Two electrons and a repulsive charge in a hard sphere of radius 1

In atomic units two electrons have H = −½∇₁² − ½∇₂² + 1/r₁ + 1/r₂ + 1/r₁₂, in the continuum ball r < 1, with ψ = 0 at its wall. Enclose E, the lowest ¹S level.

Bounds are rounded outwards (lower ones, floors and orbital energies down, and upper ones and Ritz values up). Gaps and differences come from the printed numbers.

Inside the ball 1/r₁₂ ≥ 0.5, which leaves independent electrons. Their orbitals, bounded by local energies and named as in hydrogen, put floors under the first levels. The last column is an estimate from above, from the largest basis below.
level | orbitals | their energies | floor | Ritz value
1 | 1s 1s | 7.27, 7.27 | 15.04 | 16.19
2 | 2p 2p | 11.92, 11.92 | 24.34 | 25.69
3 | 1s 2s | 7.27, 22.79 | 30.56 | 31.98
4 | 3d 3d | 18.23, 18.23 | 36.96 | 38.31
5 | 2p 3p | 11.92, 32.17 | 44.59 | 46.16
Given a floor ρ under level 2, Temple's inequality is E ≥ ⟨H⟩ − variance/(ρ − ⟨H⟩) for ⟨H⟩ < ρ. Lehmann's method optimizes it, and can use any later floor that exceeds the previous level's Ritz value, as at levels 2, 3, 4 and 5.

Let x₁, x₂ and x₁₂ be the distances in units of the radius. Trial functions are (1 − x₁)(1 − x₂) times a polynomial Q in them.
Q = 1 has, in the unit ball, ⟨−½∇₁²⟩ = 5, ⟨1/x₁⟩ = 5/2 and ⟨1/x₁₂⟩ = 25/14. In H these count 2, 2 and 1 times, for both electrons. So ⟨H⟩ ≈ 10.000 + 5.000 + 1.786, and E ≤ 16.79. With variance 31.03, Temple subtracts 31.03/7.554: E ≥ 12.67, which is weaker than level 1's floor.
Q = 1 + (x₁ + x₂) has ⟨−½∇₁²⟩ = 293/57, ⟨1/x₁⟩ = 43/19 and ⟨1/x₁₂⟩ = 3127/1881. So ⟨H⟩ ≈ 10.281 + 4.526 + 1.662, and E ≤ 16.47. With variance 20.44, Temple subtracts 20.44/7.871: E ≥ 13.87, which is weaker than level 1's floor.
Q = 17(x₁ + x₂) + 5x₁₂ − 16(x₁² + x₂²) + 4x₁x₂ − x₁₂² has ⟨−½∇₁²⟩ ≈ 5.07934, ⟨1/x₁⟩ ≈ 2.22648 and ⟨1/x₁₂⟩ ≈ 1.58383. So ⟨H⟩ ≈ 10.159 + 4.453 + 1.584, and E ≤ 16.20. With variance 1.447, Temple subtracts 1.447/8.144: E ≥ 16.01.

All Q up to a given degree, with gaps relative to ⟨1/r₁₂⟩ ≈ 1.58:
degree | functions | level whose floor is used | Lehmann lower | Ritz upper | relative gap | seconds, given the integrals
0 | 1 | 2 | 12.6 | 16.79 | 2.7 | 0.006
1 | 3 | 2 | 14.0 | 16.46 | 1.6 | 0.02
2 | 7 | 2 | 16.110 | 16.1941 | 0.053 | 0.01
3 | 13 | 5 | 16.1804 | 16.1855 | 0.0032 | 0.02
4 | 22 | 5 | 16.18392 | 16.184169 | 1.6e-4 | 0.02
5 | 34 | 5 | 16.184106 | 16.1841288 | 1.4e-5 | 0.02
7 | 70 | 5 | 16.18412550 | 16.184125838 | 2.1e-7 | 0.03
9 | 125 | 5 | 16.184125767 | 16.184125821 | 3.4e-8 | 0.04
11 | 203 | 5 | 16.184125807 | 16.184125819 | 7.6e-9 | 0.08
The first of these printed bounds to beat the floor 15.04 is at degree 2.

At degree 5, keeping only some powers of x₁₂, with the best Ritz value standing for E:
powers | functions | Lehmann | Ritz | E − Lehmann | Ritz − E
0 only | 12 | 16.07 | 16.237 | 0.11 | 0.053
0, 2, 4 | 20 | 16.170 | 16.1875 | 0.014 | 0.0034
0, 1 | 21 | 16.18359 | 16.18443 | 5.4e-4 | 3.0e-4

The best function's kinetic energy is 10.18, and the central charge contributes 4.430 (uncertified). As the radius varies:
radius | lower | upper
0.6 | 38.1547 | 38.1548
0.8 | 23.3931 | 23.3932
1 | 16.1841 | 16.1842
1.2 | 12.0657 | 12.0658